The monomer–dimer gas on a three-dimensional net with coordination 3, 6 and 7

The infinite net has sites A, B and C in each cell (r₁,r₂,r₃). The bonds are A–B(0,−1,0), A–C, A–C(0,0,−1), B–B(1,0,0), B–B(0,0,1), B–C, B–C(0,0,−1), C–C(0,0,1) and their translates, where a bare letter means cell 0. Dimers cover bonds, no two sharing a site, with activity z = 1/4. Bound the pressure p = lim (ln Z)/N per site.

Bounds are rounded outwards (lower ones down, upper ones up). Gaps and percentages come from the printed numbers.

By Heilmann–Lieb the matching polynomial's roots are real, with squares x ≤ 4(7 − 1) = 24. So p is the mean of g(x) = ½ ln(1 + (1/4)x), whose derivatives alternate in sign. By Godsil, ⟨xᵏ⟩ counts closed walks of length 2k on the tree of self-avoiding paths.

From A, the paths of 1, 2, … steps number 3, 16, 80, 362, 1634, and the closed walks of 2, 4, … steps 3, 3² + 6 + 2×5 = 25, 3³ + 2×3×16 + 6² + 2×5² + 80 = 289, then 3889 and 57031.
From B, the paths of 1, 2, … steps number 7, 36, 164, 710, 3090, and the closed walks of 2, 4, … steps 7, 7² + 2 + 4×6 + 2×5 = 85, 7³ + 2×7×36 + 2² + 4×6² + 2×5² + 164 = 1209, then 18533 and 296893.
From C, the paths of 1, 2, … steps number 6, 26, 116, 548, 2498, and the closed walks of 2, 4, … steps 6, 6² + 2×2 + 2×6 + 2×5 = 62, 6³ + 2×6×26 + 2×2² + 2×6² + 2×5² + 116 = 774, then 10726 and 159022.
With three rings of 3 bonds per cell, the mean first departs from that on the tree of all non-reversing paths at k = 3: 2290/3 − 6×3/3 = 2272/3.

For k = 0, 1, …, the moments mₖ = ⟨xᵏ⟩ begin 1, 16/3, 172/3, 2272/3, 33148/3, 170982, 8252740/3, 45497168. The means of (24 − x)xᵏ begin 56/3, 212/3, 1856/3, 21380/3, 94202, 4057964/3.

A Gauss, Radau or Lobatto rule replaces the spectrum by a few weighted nodes with the same moments up to order K, fixing none, one or both ends of x's range as nodes. The others are the roots of a polynomial that is orthogonal under the weight which vanishes at those ends. The rule integrates a Hermite interpolant of g, whose remainder has one sign, so rules with a node at 0 give lower bounds and the others upper bounds.
K = 1: Lobatto gives (7/9) g(0) + (2/9) g(24), so p ≥ 0.216.
   Gauss gives g(16/3), so p ≤ 0.424.
K = 2: Radau gives (65/129) g(0) + (64/129) g(43/4), so p ≥ 0.323.
   Radau gives (784/849) g(53/14) + (65/849) g(24) ≈ 0.308 + 0.074, so p ≤ 0.382.
K = 3: Lobatto gives 0.4415 g(0) + 0.52946 g(464/53) + (47/1616) g(24) ≈ 0 + 0.307 + 0.028, so p ≥ 0.335.
   Gauss, from the roots of 65x² − 1016x + 1692, gives 0.7096 g(1.895) + 0.2904 g(13.74) ≈ 0.138 + 0.216, so p ≤ 0.354.
K = 4: Radau, from the roots of 141x² − 2908x + 11239, gives 0.3393 g(0) + 0.47370 g(5.1517) + 0.186977 g(15.4724) ≈ 0 + 0.19603 + 0.14796, so p ≥ 0.3439.
   Radau, from the roots of 1229x² − 16746x + 22663, gives 0.6529 g(1.524) + 0.3355 g(12.10) + 0.01160 g(24) ≈ 0.1054 + 0.2336 + 0.0113, so p ≤ 0.3503.
K = 5: Lobatto, from the roots of 135978x² − 2528899x + 8426542, gives 0.3101 g(0) + 0.4589 g(4.349) + 0.22634 g(14.249) + 0.004689 g(24) ≈ 0 + 0.16884 + 0.17177 + 0.00456, so p ≥ 0.3451.
   Gauss, from the roots of 68646x³ − 1753673x² + 10753514x − 8796060, gives 0.53708 g(0.9637) + 0.33415 g(8.035) + 0.12877 g(16.55) ≈ 0.0580 + 0.1840 + 0.1054, so p ≤ 0.3474.

Gaps are relative to the last row's midpoint, p ≈ 0.346, and K = 9 is skipped.
K | p ≥ | p ≤ | gap/p
6 | 0.34618 | 0.34697 | 0.23%
7 | 0.34632 | 0.34661 | 0.084%
8 | 0.34645 | 0.34656 | 0.032%
10 | 0.346488 | 0.346504 | 0.0046%
11 | 0.3464914 | 0.3464971 | 0.0016%
These rules and 11 exact moments took 2 s. The Mayer series begins 2/3 − 43/48 + 71/36 − 8287/1536 ≈ −3.652, with growing terms. At K = 8, knowing only x ≤ 48 gives p ≤ 0.34659, and having no ceiling p ≤ 0.34661, which multiply the gap by 1.3 and 1.5.

The covered share of the sites is ρ = ⟨zx/(1 + zx)⟩. Its derivatives in x alternate too, and the rules without the top node are Padé approximants. These are the first few.
ρ ≤ 16z/(3 + 16z) ≤ 0.5715
ρ ≥ 64z/(12 + 129z) ≥ 0.3615
ρ ≤ (1040z + 5076z²)/(195 + 3048z + 5076z²) ≤ 0.4531
ρ ≥ (2256z + 22276z²)/(423 + 8724z + 33717z²) ≥ 0.4152
ρ ≤ (1098336z + 16251656z² + 26388180z³)/(205938 + 5261019z + 32260542z² + 26388180z³) ≤ 0.4311
K = 11 gives 0.426409 ≤ ρ ≤ 0.426467. The Bethe approximation, which ignores rings, gives p ≈ 0.34704, and that lies 0.16% of p above the upper bound.